Temple and Lehmann bounds for a power plus a logarithm in the s wave

In the continuum in three dimensions, H = −∇² + V(r) (ħ = 1, mass ½), with V(r) = ln r − 15/r. Bound the lowest level E with ℓ = 0, using N-term polynomials in r times r e^(−8r) or in r² times r e^(−17.5r²) as reduced radial functions. Errors are relative to the kinetic energy.

Bounds are rounded outwards (lower ones down, upper ones up), and Temple's parameter ρ is rounded down. Errors and the gap come from the printed numbers.

Temple's bound, E ≥ ⟨H⟩ − σ²/(ρ − ⟨H⟩) with σ² = ⟨H²⟩ − ⟨H⟩², follows from (H − E)(H − ρ) ≥ 0. It needs a ρ above ⟨H⟩ and no higher than the rest of this sector's spectrum. Interval arithmetic shows V ≥ 0.306 − 15.5/r. That Coulomb potential, a constant plus −b/r with b = 15.5, adds −b²/(2n + 2)² to that constant for n nodes. It therefore has its second level at 0.306 − (15.5/4)² ≈ −14.71, so take ρ = −15. For reference, node counting gives −58.0400580 < E < −58.0400579, with a kinetic energy near 57.2. The tables give the N-term Ritz upper bound, that state's variance and Temple bound, and Lehmann's lower bound. Brackets give errors from the middle of the node count's interval.

For u = r e^(−8r), Hu/u = 1/r − 64 + ln r. ⟨1/r⟩ = 8 and ⟨ln r⟩ ≈ −1.84980, so ⟨H⟩ ≈ −57.8498. The square is 1/r² − 128/r + 4096 + ln²(r) + 2 ln(r)/r − 128 ln r, so ⟨H²⟩ ≈ 128.00 − 1024.00 + 4096.00 + 3.82 − 37.60 + 236.77 ≈ 3402.99 and σ² ≈ 56.39. Temple subtracts 56.39/42.85 ≈ 1.316.
With u normalized and ru added, the matrices of 1, H and H² are S ≈ [[1, 0.1875], [0.1875, 0.046875]], H ≈ [[−57.8498, −11.2843], [−11.2843, −1.87187]] and G ≈ [[3402.99, 561.18], [561.18, 302.416]]. From the unrounded entries, Ritz's equation is λ² + 30.0329421λ − 1625.53337 ≈ 0. Lehmann's bound, the best Temple bound in the span, is the root below ρ of det(G − ρH − λ(H − ρS)), here λ² − 372.395425λ − 24982.6881 ≈ 0.
N | Ritz | its σ² | its Temple bound | Lehmann
1 | −57.84 (0.35%) | 56.4 | −59.2 (2.0%) | −59.2 (2.0%)
2 | −58.040043 (0.000026%) | 0.0339 | −58.04084 (0.0014%) | −58.04045 (0.00069%)
3 | −58.040044 (0.000024%) | 0.0414 | −58.04101 (0.0017%) | −58.04024 (0.00032%)
4 | −58.0400555 (4.3×10⁻⁶%) | 0.0142 | −58.04039 (0.00058%) | −58.040125 (0.00012%)
At N = 4, the Ritz state's innermost 1% of probability carries 95% of σ², and its outermost 1% carries under 1%. The node count's ρ = −14.5 would take Lehmann's bound to −58.040122 (0.00011%).

For u = r e^(−17.5r²), Hu/u = −15/r + 105 − 1225r² + ln r. ⟨1/r⟩ = 2√35/√π ≈ 6.67558, ⟨r²⟩ = 3/70 ≈ 0.0428571 and ⟨ln r⟩ ≈ −1.75943, so ⟨H⟩ ≈ −49.3931. The square is 225/r² − 3150/r + 11025 + 36750r − 257250r² + 1500625r⁴ + ln²(r) − 30 ln(r)/r + 210 ln r − 2450r² ln r, so ⟨H²⟩ ≈ 15750.0 − 21028.1 + 11025.0 + 7009.4 − 11025.0 + 4593.8 + 3.3 + 413.8 − 369.5 + 149.7 ≈ 6522.4 and σ² ≈ 4083. Temple subtracts 4083/34.39 ≈ 118.7.
Adding r²u gives S ≈ [[1, 0.0428571], [0.0428571, 0.00306122]], H ≈ [[−49.3931, −2.17208], [−2.17208, −0.0493798]] and G ≈ [[6522.43, 166.79], [166.79, 12.4034]]. From the unrounded entries, Ritz's equation is λ² + 11.7640λ − 1861.11 ≈ 0. Lehmann's is λ² − 4.80256λ − 22264.9 ≈ 0.
N | Ritz | its σ² | its Temple bound | Lehmann
1 | −49.3 (15%) | 4080 | −169 (194%) | −169 (194%)
2 | −49.4 (15%) | 3960 | −165 (187%) | −146.9 (155%)
3 | −54.5 (6.2%) | 3690 | −148.0 (157%) | −113.9 (98%)
4 | −54.65 (5.9%) | 3816 | −150.9 (162%) | −108.6 (88%)
6 | −56.03 (3.5%) | 3757 | −147.6 (157%) | −94.2 (63%)
8 | −56.6 (2.5%) | 3670 | −144.9 (152%) | −85.5 (48%)
At N = 8 (0.9 s), the Ritz state's innermost 1% of probability carries 82% of σ², and its outermost 1% carries 1%.

With ρ = −15, the tables give at best −58.040125 ≤ E ≤ −58.0400555, a gap of 0.00012%.